An off-centre donor in a parabolic dot and a magnetic field

The confinement has ω_x = 0.5, ω_y = 0.5 and ω_z = 0.5, and B = 1 lies along z. In effective atomic units and without spin, H = ½(p + A)² + 0.125x² + 0.125y² + 0.125(z − 3)² − 1/r, with A = (−½y, ½x, 0). Enclose E, the lowest level with L_z = m = −3, in the 3D continuum.

Bounds, including intermediate ones, are rounded outwards (lower ones down, upper ones up). Gaps and percentages come from the printed numbers.

In this sector H = H₀ − 1/r with H₀ = ½p² + 0.25ρ² + 0.125z² − 0.75z − 0.375, where ρ² = x² + y². Its transverse frequency is 0.7071. Its spectrum in the sector starts at E₀ = 4·0.7071 + 0.5·0.5 − 1.5 ≈ 1.578.

Dropping the harmonic terms leaves the Coulomb level n = 4, so E ≥ −1/32 − 1.5. By the diamagnetic inequality, 0.32(p + A)² − 1/r ≥ −0.5/0.64. The rest of H is at least 1.0094, so E ≥ 0.2281. The tangent 0.25ρ² ≥ 2.0539 − 4.21875/ρ² turns |m| = 3 into 0.75 and n into 1.75, so dropping the well in z, E ≥ 0.3906. Giving 0.065p² to the attraction puts its level n = 4 at −0.03125/0.13. Then H₀ − 0.065p² starts at 3.0784·√0.87 − 1.5 ≥ 1.3713. Together, E ≥ 1.1309. From above, the trial function r³ e^(−λr) with nℓ = 4f has ⟨H⟩ = 0.5λ² − 0.25λ − 0.375 + 5.3125/λ², and λ = 1.9 gives E ≤ 2.4267.

To prove E ≥ ε, show that H − ε has no negative eigenvalue. For a share t of the kinetic energy, write H − ε = [t(p² + λ²)/2 − 1/r] + W. The bracket is diagonal in the Sturmians, which are Coulomb functions with the common exponent λ and ⟨1/r⟩ = 1. Its entries are tλn − 1, with n = radial nodes + ℓ + 1, so only the first few are negative. If W ≥ 0, then W ≥ WP(PWP)⁻¹PW for any projector P (Aronszajn), and with P on a few Sturmians that leaves a finite matrix. For one function φ, with w = ⟨s, Wφ⟩ on each Sturmian s, the determinant changes sign, so that one negative eigenvalue is lifted, if ⟨φ, Wφ⟩ + Σw²/(tλn − 1) < 0. Sturmians left out of a table have w = 0.

Take t = 0.106, λ = 2 and ε = 1.198. Then H₀ − 0.053p² starts at 3.07843·√0.894 − 1.5 ≥ 1.4107. That is at least ε + tλ²/2 = 1.41, so W ≥ 0. For the single Sturmian φ with nℓ = 4f,
  Wφ = [7.152/r − 3.573 + 0.25ρ² + 0.125z² − 0.75z]φ.
The table has each operator's element between s and φ at λ = 1. By scaling, w is their sum with the weights −3.573/2 = −1.7865, 0.25/2³ = 0.03125, 0.125/2³ = 0.015625 and −0.75/2² = −0.1875, plus 7.152 for s = φ.
s (nℓ) | overlap | ρ² | z² | z | w | tλn − 1 | w²/(tλn − 1)
4f | 4 | 80 | 10 | 0 | 2.662 | −0.152 | −46.62
5f | −√2 | −60√2 | −15√2/2 | 0 | −0.2909 | 0.06 | 1.410
5g | 0 | 0 | 0 | 5√2 | −1.326 | 0.06 | 29.30
6f | 0 | 40 | 5 | 0 | 1.328 | 0.272 | 6.484
6g | 0 | 0 | 0 | −√5 | 0.4193 | 0.272 | 0.6464
6h | 0 | −8√5 | 8√5 | 0 | −0.2795 | 0.272 | 0.2872
7f | 0 | −4√30/3 | −√30/6 | 0 | −0.2425 | 0.484 | 0.1215
7h | 0 | 4√15/3 | −4√15/3 | 0 | 0.08069 | 0.484 | 0.013
The last column and ⟨φ, Wφ⟩ = 2.662 add up to −5.7 < 0. That lifts the bracket's only negative entry, so E ≥ 1.198.

Now P takes all Sturmians with n ≤ N. The upper bound is Rayleigh–Ritz's in the same shells, with its own λ, and both are checked in interval arithmetic.
N | functions | λ | t | lower | upper | gap/binding | seconds, given λ
4 | 1 | 2.1 | 0.1 | 1.19 | 2.5 | 4.7 | 0.01
5 | 3 | 2.3 | 0.082 | 1.232 | 1.99 | 2.7 | 0.01
6 | 6 | 2.2 | 0.08 | 1.259 | 1.71 | 1.6 | 0.01
8 | 15 | 2.5 | 0.0623 | 1.286 | 1.44 | 0.55 | 0.01
10 | 28 | 2.5 | 0.06053 | 1.2944 | 1.332 | 0.13 | 0.02
13 | 55 | 3 | 0.04646 | 1.29695 | 1.3000 | 0.011 | 0.04
17 | 105 | 3 | 0.04643 | 1.297177 | 1.297231 | 1.9e-4 | 0.09
23 | 210 | 5 | 0.02002 | 1.2971927 | 1.29719629 | 1.3e-5 | 0.2
31 | 406 | 5 | 0.02 | 1.297196261525 | 1.297196261606 | 2.9e-10 | 0.4
With E₀ ≈ 1.5784271247462, the binding energy obeys 0.281230863140 ≤ E₀ − E ≤ 0.281230863222, and relative gaps use its lower end. The earlier lower bounds fall short of the best upper one by 1010% (free atom), 380% (diamagnetic inequality), 322% (tangent), 59% (shared kinetic energy) and 35% (one-function projection). For a host like CdTe (mass 0.1, permittivity 10) the energy unit is 27.2 meV, so this level lies about 7.65 meV below E₀ at 23.5 T.

Keeping only the lowest angular momenta, at N = 23 and the same λ, with t searched afresh:
max ℓ | its weight in ψ at N = 31 (uncertified) | lower | upper
3 | 0.1334 | 1.01 | 2.29
4 | 0.2510 | 1.10 | 1.88
5 | 0.2529 | 1.17 | 1.64
6 | 0.1804 | 1.225 | 1.49
7 | 0.1020 | 1.265 | 1.40

The best Ritz function's moments (uncertified), with the first trial's in brackets, are ⟨1/r⟩ ≈ 0.290 (0.475), ⟨ρ²⟩ ≈ 5.53 (5.54), ⟨z²⟩ ≈ 8.60 (0.693) and ⟨z⟩ ≈ 2.75 (0).

Varying the offset, which leaves E₀ the same:
offset | binding at least | at most
0.3 | 0.43116 | 0.43117
1.8 | 0.36176 | 0.36178
3 | 0.28123 | 0.28124
3.9 | 0.23190 | 0.23191

The sector's lowest level of H + gz is concave in g, and its slope is the mean ⟨z⟩. So the chords between lower bounds at ±g and E ≤ 1.297196261606 enclose that mean.
g | lower at g | lower at −g | mean ≥ | ≤
0.2 | 1.764035013861 | 0.661686505000 | 2.33 | 3.18
0.02 | 1.351394797345 | 1.241303941612 | 2.709 | 2.795
0.002 | 1.302692267312 | 1.291683317167 | 2.7480 | 2.7565